A two-electron InN quantum dot in a magnetic field

Two electrons move in a continuous plane with ħω₀ = 2 meV of parabolic confinement and a perpendicular field of 1 T. InN is modelled by one band with m* = 0.07, dielectric constant 15 and |g*| = 1.7, taking 1 hartree = 27211.4 meV and μ_B = 0.057884 meV/T as exact. Is the ground state a singlet or a triplet?

Bounds on ε, on energies and on the fields at which levels change order are rounded outwards (lower ones down, upper ones up). Percentages come from the printed bounds.

In meV, ½ħω_c = 0.057884 × 1/0.07 = 0.82691, ħω = √(2² + 0.82691²) = 2.1642, and the effective hartree is 27211.4 × 0.07/15² = 8.4658. So the relative motion is p² + r²/4 + λ/r with λ = √(8.4658/2.1642) = 1.9778. If λ/r raises its lowest level of angular momentum m by ε, the energy is 2.1642(2 + m + ε) − 0.82691m, less 1.7 × 0.057884 × 1 = 0.09840 for the triplets of odd m. Only m ≥ 0 can win.

In the free state, Bazley gives ε ≥ min(λ/⟨r⟩, 2), and first order ε ≤ λ⟨r⟩/(2m + 1). The tangent 1/r ≥ 3/2a − r²/2a³ leaves an oscillator.
m | ⟨r⟩ | Bazley | a | tangent | first order
0 | √(π/2) | 1.578 | 1.8 | 1.6482 + 1(√0.3217 − 1), so 1.215 | 2.479
1 | (3/2)√(π/2) | 1.052 | 2.2 | 1.3485 + 2(√0.6285 − 1), so 0.934 | 1.240
2 | (15/8)√(π/2) | 0.841 | 2.6 | 1.1410 + 3(√0.7749 − 1), so 0.781 | 0.930

Now let f be that state times n powers of r. Rayleigh–Ritz gives upper bounds, and the inner projection λ/r ≥ λ|g⟩⟨g|r|g⟩⁻¹⟨g|, on the functions g = (free Hamiltonian − energy)f, gives lower ones.
m | at λ = 0 | simple bounds | n = 8
0 | 4.328 | [7.743, 9.694] | [8.02100, 8.02101]
1 | 5.567 | [7.844, 8.251] | [8.01311, 8.01312]
2 | 7.003 | [8.823, 9.016] | [8.92762, 8.92763]
The tangent at a = 3 puts m = 3 above 9.722 even with the Zeeman term, and rises by about 1.2 for each further m. So the ground state is the m = 1 triplet, with the m = 0 singlet 0.00788 to 0.00790 meV higher. Of the listed m, the simple bounds would leave m = 0 and 1 open.

The first five m have these energies at other fields, where a higher m may lie lower.
B (T) | ħω | λ | m = 0 | m = 1 | m = 2 | m = 3 | m = 4
0 | √(4 + 0²) = 2.000 | 2.057 | [7.514, 7.515] | [8.343, 8.344] | [9.847, 9.848] | [11.567, 11.568] | [13.383, 13.384]
0.25 | √(4 + 0.2067²) = 2.011 | 2.052 | [7.547, 7.548] | [8.150, 8.151] | [9.481, 9.482] | [10.979, 10.980] | [12.624, 12.625]
0.5 | √(4 + 0.4135²) = 2.042 | 2.036 | [7.645, 7.646] | [8.034, 8.035] | [9.209, 9.210] | [10.505, 10.506] | [11.998, 11.999]
1.5 | √(4 + 1.240²) = 2.353 | 1.897 | [8.597, 8.598] | [8.231, 8.232] | [8.943, 8.944] | [9.601, 9.602] | [10.661, 10.662]
2 | √(4 + 1.654²) = 2.595 | 1.806 | [9.324, 9.325] | [8.632, 8.633] | [9.188, 9.189] | [9.608, 9.609] | [10.535, 10.536]
3 | √(4 + 2.481²) = 3.187 | 1.630 | [11.067, 11.068] | [9.795, 9.796] | [10.137, 10.138] | [10.184, 10.185] | [10.949, 10.950]

These selected pairs of levels provably change order:
m | n | between (T) | width/upper end | time
0 and 1 | 2 | 0.952 and 1.020 | 6.7% | 0.30 s
0 and 1 | 3 | 0.98945 and 0.98980 | 0.035% | 0.23 s
0 and 1 | 4 | 0.98953 and 0.98955 | 0.0020% | 0.23 s
1 and 3 | 8 | 3.92199 and 3.92200 | 0.00025% | 0.27 s